From density inequalities to an energy bound: the uranium atom

The uranium atom has 92 electrons and a fixed nucleus, with H = Σᵢ(−½∇ᵢ² − 92/rᵢ) + W (continuum, nonrelativistic, atomic units), where W sums 1/rᵢⱼ over 4186 pairs. A state with density ρ has kinetic energy T ≥ K∫ρ^(5/3) with K = 2.235 (Lieb–Thirring, with Frank, Hundertmark, Jex and Nam's constant), and ⟨W⟩ ≥ D(ρ) − C∫ρ^(4/3) with C = 1.68 (Lieb–Oxford), where D is the Hartree energy. Use them to bound U's lowest energy E.

Bounds are rounded outwards (lower ones down, upper ones up). Gaps and percentages come from the printed numbers.

The Hartree–Fock determinant [Rn] 5f⁴ 6d 7s ⁷L gives E ≤ −25664. It has T = 25664 against K∫ρ^(5/3) = 19099, and a repulsion 432 below its Hartree energy against the allowance C∫ρ^(4/3) = 946 (ρ spherically averaged). So Lieb–Thirring gives away 6565, or 26% of T, and Lieb–Oxford 514.

Without W, Lieb–Thirring gives E ≥ −1.471 × 92² × 92^(1/3) ≥ −56207, where the exact shells give −92²(2/2 + 8/8 + 18/18 + 32/32 + 32/50) ≥ −39273. To keep W, use D(ρ) ≥ ∫Vρ − D(σ), which drops D(ρ − σ) ≥ 0. Here σ is a sum of Gaussians of charges q and radii a, with the potential V = Σq erf(r/a)/r. Then E ≥ 92μ − D(σ) + ∫min[Kρ^(5/3) − Cρ^(4/3) − (92/r − V + μ)ρ], minimized over ρ at each point. With (q, a) = (2.7, 0.012), (14.5, 0.056), (36.9, 0.19), (35.4, 0.61) and μ = −1.4, E ≥ −38988. That beats the bare shells by 285.

Instead, apply Lieb–Thirring only to a share ε of T, just to tame the concave term, and keep the rest exact. As f(ρ) = εKρ^(5/3) − Cρ^(4/3) ≥ −C²ρ/(4εK), that costs about εT + 92C²/(4εK) = 25664ε + 29.0/ε, which suggests ε ≈ 0.034. The full bound is best at ε = 0.033, which leaves 92 electrons in h = −0.4835∇² − 92/r + V − C²/(0.132K), a shift of about 9.57. Then (q, a) = (1.2, 0.0094), (5.9, 0.038), (17.2, 0.11), (38.7, 0.31), (26.2, 1.1) gives D(σ) ≤ 10003.91 (the unrounded sum of self-energies near 61.1, 365, 1073, 1927, 249 and cross terms near 204, 211, 169, 32.2, 984, 825, 158, 2283, 460, 1001) and, per electron, the lower bounds 1s² −3796.46, 2s² −661.81, 2p⁶ −639.38, 3s² −172.47, 3p⁶ −161.77, 3d¹⁰ −141.99, 4s² −50.04, 4p⁶ −45.21, 4d¹⁰ −36.27, 4f¹⁴ −23.92, 5s² −18.77, 5p⁶ −16.92, 5d¹⁰ −13.69, 6s² −10.97, 6p⁶ −10.52, 5f⁴ −10.07, 7s² −10.07, so E ≥ −16978.64 − 10003.91 ≥ −26983.

A better line under f is a tangent to its convex envelope g, taken at the local value of σ: f(ρ) ≥ g(σ) + g′(σ)(ρ − σ). For ε = 0.049, g = f above ρ = (C/(2εK))³ = 451, where the determinant has about 23 electrons. Now h = −0.4755∇² − 92/r + V + g′(σ), with (q, a) = (0.16, 0.0048), (1.2, 0.011), (6, 0.04), (16.5, 0.11), (39, 0.3), (27, 1.1). The tables give its terms at a few radii (adding V's parts as rounded), and then its filled levels beside the unscreened ones.

r | σ | V | g′(σ)
0.01 | 92500 | 16 + 96 + 166 + 169 + 147 + 28 = 622 | 272
0.03 | 12000 | 5 + 40 + 142 + 165 + 146 + 28 = 526 | 44.4
0.1 | 1240 | 2 + 12 + 60 + 132 + 141 + 28 = 375 | −3.00
0.3 | 100 | 0.5 + 4.0 + 20.0 + 55.0 + 109.6 + 27.0 = 216.1 | −6.44
1 | 1.6 | 0.2 + 1.2 + 6.0 + 16.5 + 39.0 + 21.6 = 84.5 | −6.44
3 | 0.00214 | 0.05 + 0.40 + 2.00 + 5.50 + 13.00 + 9.00 = 29.95 | −6.44
10 | under 0.001 | 0.02 + 0.12 + 0.60 + 1.65 + 3.90 + 2.70 = 8.99 | −6.44

subshell | electrons | −92²/(1.902n²) | determinant's orbital energy | level ≥
1s | 2 | −4450 | −3717 | −3637.96
2s | 2 | −1113 | −651 | −639.37
2p | 6 | −1113 | −629 | −619.95
3s | 2 | −494 | −166 | −165.52
3p | 6 | −494 | −156 | −155.99
3d | 10 | −494 | −136 | −138.01
4s | 2 | −278 | −43.2 | −45.57
4p | 6 | −278 | −38.2 | −41.06
4d | 10 | −278 | −28.9 | −32.53
4f | 14 | −278 | −16.1 | −20.50
5s | 2 | −178 | −9.76 | −15.11
5p | 6 | −178 | −7.74 | −13.34
5d | 10 | −178 | −4.16 | −10.21
6s | 2 | −124 | −1.47 | −7.49
6p | 6 | −124 | −0.857 | −7.09
7s | 2 | −90.8 | −0.144 | −6.79
6d | 4 | −124 | −0.199 | −6.72

With D(σ) ≤ 10156.94 (the unrounded sum of self-energies near 2.13, 52.2, 359, 987, 2023, 264 and cross terms near 18.1, 26.9, 27.1, 23.5, 4.43, 196, 202, 176, 33.2, 954, 872, 166, 2272, 455, 1042) and ∫[σg′(σ) − g(σ)] ≤ 375.78, E ≥ −16181.58 − 10156.94 − 375.78 ≥ −26715. Other shares, with σ refitted, give:

ε | constant shift: E ≥ | tangent: E ≥ | gain
0.01 | −28400 | −28394 | 6
0.02 | −27208 | −27148 | 60
0.1 | −28336 | −26934 | 1402
0.2 | −31696 | −27635 | 4061

Evaluating each step in the determinant splits the gap (uncertified):

step | constant, ε = 0.033 | tangent, ε = 0.049
Lieb–Oxford | 514 | 514
Lieb–Thirring on εT | 217 | 322
replacing f by a line | 565 | 197
D(ρ − σ) | 5 | 5
the rest (orbital relaxation, mesh and rounding) | 18 | 13

The pointwise, constant and tangent bounds miss the determinant by 52%, 5.1% and 4.1% of its energy. In the last, Lieb–Oxford causes 49% of the gap. The bound −26715 closes 92% of the bare shells' gap. Onsager's smearing, which needs no share of T, gives the best bound, E ≥ −26085. The pointwise, constant and tangent bounds took 0.6, 2 and 11 seconds, but the constant one started from the σ of Onsager's bound, which took 10.